Moment bounds for ions of spin 1/2 and 1 joined by a ligand at 105°

The cluster has five orbitals and seven electrons, with model parameters in eV:
- ion A: orbital d₁ at ε = 1; U = 3
- ligand L: orbitals x and y at ε = −6; U = 3, J = 0.6
- ion B: orbitals d₁ and d₂ at ε = −1; U = 3, J = 0.5
Each atom has Σ εᵢnᵢ + U Σ nᵢ↑nᵢ↓, plus Kanamori's (U − 5J/2)nᵢnⱼ − 2J Sᵢ·Sⱼ + J(c†ᵢ↑c†ᵢ↓cⱼ↓cⱼ↑ + h.c.) for each pair of its orbitals. The hopping −t Σσ (c†ᵢσ cⱼσ + h.c.) has t = 0.79 for A(d₁)–L(x); t = −0.79 for B(d₁)–L(x); t = 0.61 for A(d₁)–L(y) and B(d₁)–L(y).

E(S) is this finite model's lowest energy with total spin S, measured from −11.5 eV, the rounded minimum without hopping. Do high-degree operators on single atoms or bilinears between atoms give the better lower bound?

Bounds are rounded outwards (lower ones down, upper ones up). Gaps and percentages come from the printed numbers, and those marked ≤ are rounded up.

Writing n(s) for n electrons with spin s, the interacting atoms have these lowest energies at and near their fillings:
- A: 0(0) at 0; 1(1/2) at 1; 2(0) at 5
- L: 2(0) at −9.6; 2(1) at −10.8; 3(1/2) at −12; 4(0) at −12
- B: 1(1/2) at −1; 2(0) at 0.5; 2(1) at −0.5; 3(1/2) at 3.5

Without hopping, a lowest state has 1(1/2) on A, 4(0) on L and 2(1) on B, at 1 − 12 − 0.5. With it, numerical eigenvectors give E(1/2) ≤ −0.46944 and E(3/2) ≤ −0.46629. For certified lower bounds we minimize ⟨H⟩ over symmetric moments that make ⟨X†Y⟩ positive semidefinite for X and Y in one list for the whole cluster, in a state annihilated by Σnᵢ − 7, by the total Sᶻ − S and S⁺, and by operators that lead to an impossible sector. The list always has 1, c, c† and the bilinears within each atom.

One route adds the bilinears between atoms, which gives the D, Q and G conditions. The other makes each interacting atom's density matrix positive, and adds the spin-½ parts of its cubic operators c†cc and quintic ones c†c†ccc, with adjoints, in which just one orbital, a hopping one, appears an odd number of times. For example, with L's orbitals numbered in order, the commutator of c₁↑ with that atom's energy is −6c₁↑ + 3n₁↓c₁↑ + 1.2n₂↑c₁↑ + 1.8n₂↓c₁↑ − 0.6S⁻₂c₁↓ + 0.6c†₁↓c₂↓c₂↑. Spin dressing adds Sᶻc↑ + S⁻c↓, with an ion's spin and another atom's hopping electron.

constraints | moments for each S | seconds | E(1/2) ≥ | E(3/2) ≥ | gap/|E(1/2)|
atomic density matrices | 127, 127 | 0.2 | −0.588 | −0.4691 | 25%
those + cubic | 277, 277 | 0.7 | −0.4894 | −0.46631 | 4.3%
those + cubic + quintic | 549, 549 | 2.3 | −0.4884 | −0.46630 | 4.0%
DQG | 273, 273 | 0.4 | −0.46945 | −0.46630 | ≤0.01%
DQG + atomic density matrices | 285, 285 | 1.0 | −0.46945 | −0.46630 | ≤0.01%
both routes | 645, 645 | 3.3 | −0.46945 | −0.46630 | ≤0.01%
both + spin dressing | 847, 847 | 5.7 | −0.46945 | −0.46630 | ≤0.01%

For the doublet, which hopping takes down to −0.469 eV, DQG ends within 0.01 meV, while the atomic route leaves 18.96 meV. The trial states put the quartet 3.15 meV above the doublet, and the table proves at least 3.14 meV. These are some uncertified optimal moments for S = 1/2, each rounded on its own, where a hop is Σσ (c†c + h.c.).

mean of | first row | with cubic | DQG | last row | trial state, symmetrized
electrons in A(d₁) | 1.000 | 1.018 | 1.051 | 1.051 | 1.051
electrons in L(x) | 1.868 | 1.923 | 1.932 | 1.932 | 1.932
electrons in L(y) | 1.987 | 1.959 | 1.965 | 1.965 | 1.965
electrons in B(d₁) | 1.000 | 1.032 | 1.052 | 1.052 | 1.052
electrons in B(d₂) | 1.145 | 1.067 | 1.000 | 1.000 | 1.000
spin squared on A | 0.750 | 0.735 | 0.711 | 0.711 | 0.711
spin squared on B | 1.815 | 1.873 | 1.934 | 1.934 | 1.934
hop A(d₁)–L(x) | 0.675 | 0.405 | 0.369 | 0.369 | 0.369
hop A(d₁)–L(y) | 0.087 | 0.277 | 0.251 | 0.251 | 0.251
hop L(x)–B(d₁) | −0.673 | −0.394 | −0.369 | −0.369 | −0.369
hop L(y)–B(d₁) | 0.086 | 0.268 | 0.250 | 0.250 | 0.250
spin product of A and B | −0.867 | −0.902 | −0.922 | −0.922 | −0.922

Scaling every hopping changes the comparison as follows, leaving out S = 3/2 (within 1 meV throughout).

S | factor | E(S) ≤ | with cubic | gap | DQG | gap
1/2 | 0.25 | −0.031003 | −0.031085 | 0.26% | −0.031004 | ≤0.01%
1/2 | 0.5 | −0.12253 | −0.1239 | 1.1% | −0.12254 | ≤0.01%
1/2 | 2 | −1.65501 | −1.845 | 11% | −1.65505 | ≤0.01%
1/2 | 4 | −6.27536 | −6.400 | 2.0% | −6.27546 | ≤0.01%